Boundary terms in a cluster bound for the pair-hopping model on the triangular tube at n = 1

Spin-½ electrons move on an infinite one-dimensional lattice with sites A, B and C in each cell. Each cell's bonds, with the far end's cell offset in brackets, are of two types:
  α (legs): A–A(1), B–B(1), C–C(1), with t = 1, W = 2
  β (rungs): A–B, A–C, B–C, with t = 2, W = 8
Each site has four bonds.

  H = Σ_bonds [−t T_ij − W P_ij],

with T_ij = Σ_σ (c†_iσ c_jσ + h.c.), n_i = n_i↑ + n_i↓ and P_ij = c†_i↑ c†_i↓ c_j↓ c_j↑ + h.c. There is n = 1 electron per site, and e is the ground-state energy per site.

Take the cluster A0 B0 C0 A1, with sites numbered 1 to 4 in that order. Sites are named by position, so B1 is site B of cell 1. Which equalities between the means of equivalent operators raise its lower bound on e most, once the weights of H's own terms are optimized?

Bounds are rounded outwards (lower ones down, upper ones up). Gaps and percentages come from the printed numbers.

Averaging a ground state over the lattice's symmetries keeps its energy and gives equivalent terms equal means. All sites are equivalent. So if a cluster operator h has the same total coefficient, for each type of term, as one cell of H − μ Σ n_i, then 3e − 3μ = ⟨h⟩, which is at least the lowest level λ of h over all sectors of particle number and Sᶻ. Each bound has its own best μ, and a cluster's means refer to a mixture of the lowest states of h with the right density. The cluster has the bonds α 14, β 12 13 23. Equal weights give
  h = −3 T_14 − 2(T_12 + T_13 + T_23) − 6 P_14 − 8(P_12 + P_13 + P_23) − μ[0.75(n_1 + n_2 + n_3 + n_4)],
and e ≥ −8.0038 at μ ≈ 0.00. The largest sector has 36 states. Some of the means that should agree are (uncertified)
  T_12 0.384, T_23 0.880;
  P_12 0.450, P_23 0.739;
  n_1 0.979, n_2 0.976, n_4 1.069.
The optimized weights, at μ = 0, round to
  h = −3 T_14 − 4.61(T_12 + T_13)/2 − 1.39 T_23 − 6 P_14 − 22.91(P_12 + P_13)/2 − 1.09 P_23 − 0.11 n_1 − 0.17(n_2 + n_3)/2 + 0.28 n_4.
With 0, 1, 2, … electrons the lowest levels are about 0.00, −4.92, −20.73, −19.66, −22.921, −19.06, −19.95, −4.13, 0.00. The proved minimum gives e ≥ −22.9212/3 = −7.6404.

Upper bounds come from trial states. Uncorrelated sites, filled at random, have energy 0. A BCS state (on-site pair amplitudes up to 0.45) gives e ≤ −5.7242. Matrix-product states of bond dimension 16, 40 and 100 give e ≤ −6.6038, −6.6387 and −6.6443. A gap is the distance from a lower bound to −6.6443, relative to the energy 6.6443 gained over the uncorrelated sites.

If operators F and G are equivalent in the lattice, a multiple of F − G may be added to h, and the best one forces ⟨F⟩ = ⟨G⟩. Below, operators are averaged over the permutations generated by (2 3). We write d_i = n_i↑ n_i↓, X_ij = Σ_σ (c†_iσ c_jσ + h.c.) n_i,−σ and Y_ij = Σ_σ (c†_iσ c_jσ + h.c.)(n_i,−σ − n_j,−σ)². For the five types of operator whose means disagree most, among simple ones on up to three orbitals, imposing just the most violated relation gives
  n_2 n_3 − n_1 n_2, with mean 0.054: e ≥ −7.5720;
  n_2 d_3 − n_2 d_1, with mean 0.052: e ≥ −7.5131;
  n_1 d_4 − n_4 d_1, with mean 0.032: e ≥ −7.5854;
  d_2 d_3 − d_1 d_2, with mean 0.027: e ≥ −7.5280;
  d_4 − d_1, with mean 0.025: e ≥ −7.5826.
Each step below makes such trials and keeps the best, reoptimizing all coefficients. An arrow is a translation, and ~ another symmetry.
step | F | G | their sites | ⟨F⟩, ⟨G⟩ before | both after | lower bound | its rise as a share of the starting gap
1 | n_2 d_3 | n_2 d_1 | B0 C0 ~ B0 A0 | 0.341, 0.289 | 0.312 | −7.5131 | 13%
2 | n_1 d_4 | n_4 d_1 | A0 A1 ~ A1 A0 | 0.319, 0.290 | 0.303 | −7.4705 | 4.3%
3 | X_42 | X_24 | A1 B0 ~ B0 A1 | −0.118, −0.140 | −0.118 | −7.4572 | 1.3%
4 | Y_23 | Y_12 | B0 C0 ~ A0 B0 | 0.486, 0.467 | 0.463 | −7.4509 | 0.6%
5 | X_12 | X_23 | A0 B0 ~ B0 C0 | 0.239, 0.218 | 0.238 | −7.4483 | 0.3%
6 | d_2 | d_4 | B0 ~ A1 | 0.463, 0.459 | 0.462 | −7.4471 | 0.1%
7 | n_2 d_4 | n_4 d_2 | B0 A1 ~ A1 B0 | 0.310, 0.306 | 0.310 | −7.4438 | 0.3%

At step 2 the largest mismatch, 0.030 between n_2 T_13 and n_1 T_23, would have gained 0.0006, against 0.0426 for the one kept.

Optimizing the weights of H's terms imposes 4 relations and gives −7.6404. Whole families, with S_i the spin at i, S_ij = ½ c†_i σ c_j + h.c. (σ being the Pauli matrices) and R_kij = c†_k↑ c†_k↓ (c_i↓ c_j↑ + c_j↓ c_i↑) + h.c., add to that:
family | more relations | lower bound | share of that gap closed
+ n_i d_j | 4 | −7.4589 | 18%
+ d_i | 2 | −7.4737 | 17%
+ d_i d_j | 1 | −7.5280 | 11%
+ n_i n_j | 1 | −7.5720 | 6.9%
+ X_ij | 4 | −7.6039 | 3.7%
+ Y_ij | 1 | −7.6370 | 0.3%
+ S_i·S_j | 1 | −7.6378 | 0.3%
+ d_k T_ij | 1 | −7.6390 | 0.1%
+ n_k S_i·S_j | 1 | −7.6396 | 0.1%
+ d_k S_i·S_j | 1 | −7.6399 | 0.1%
+ the families on up to two orbitals together | 14 | −7.4426 | 20%
+ the families on up to three orbitals together | 20 | −7.4422 | 20%
The first eight families' largest mismatches at the optimized weights are n_2 d_3 0.341 against n_2 d_1 0.289; d_4 0.472 against d_1 0.447; d_2 d_3 0.166 against d_1 d_2 0.139; n_2 n_3 0.730 against n_1 n_2 0.676; X_12 0.248 against X_23 0.237; Y_23 0.512 against Y_12 0.502; S_1·S_2 −0.020 against S_2·S_3 −0.022; d_2 T_13 0.217 against d_1 T_23 0.197.
The families S_k·S_ij, n_k T_ij and R_kij, with three relations in all, gain next to nothing alone and have no row. The last row took 0.3 s from a warm start, and the seven chosen relations reach 99.2% of its gain over their starting point.

The gap 0.7979 of the best bound splits among the terms of H by the difference of their uncertified means:
term | coefficient per site | mean in the bound | in the best trial state | part of the gap
T_ij on α bonds | −1 | 0.5153 | 0.1555 | 0.360
P_ij on α bonds | −2 | 0.5938 | 0.3516 | 0.484
T_ij on β bonds | −2 | 0.4947 | 0.5084 | −0.027
P_ij on β bonds | −8 | 0.5937 | 0.5961 | −0.019

Result: −7.4422 ≤ e ≤ −6.6443, a gap of 12%. The lower bound comes from adding the families on up to three orbitals together, by a separate certificate that is not shown. The best mean-field energy found, −5.7242, is too high by 0.9201 to 1.7180.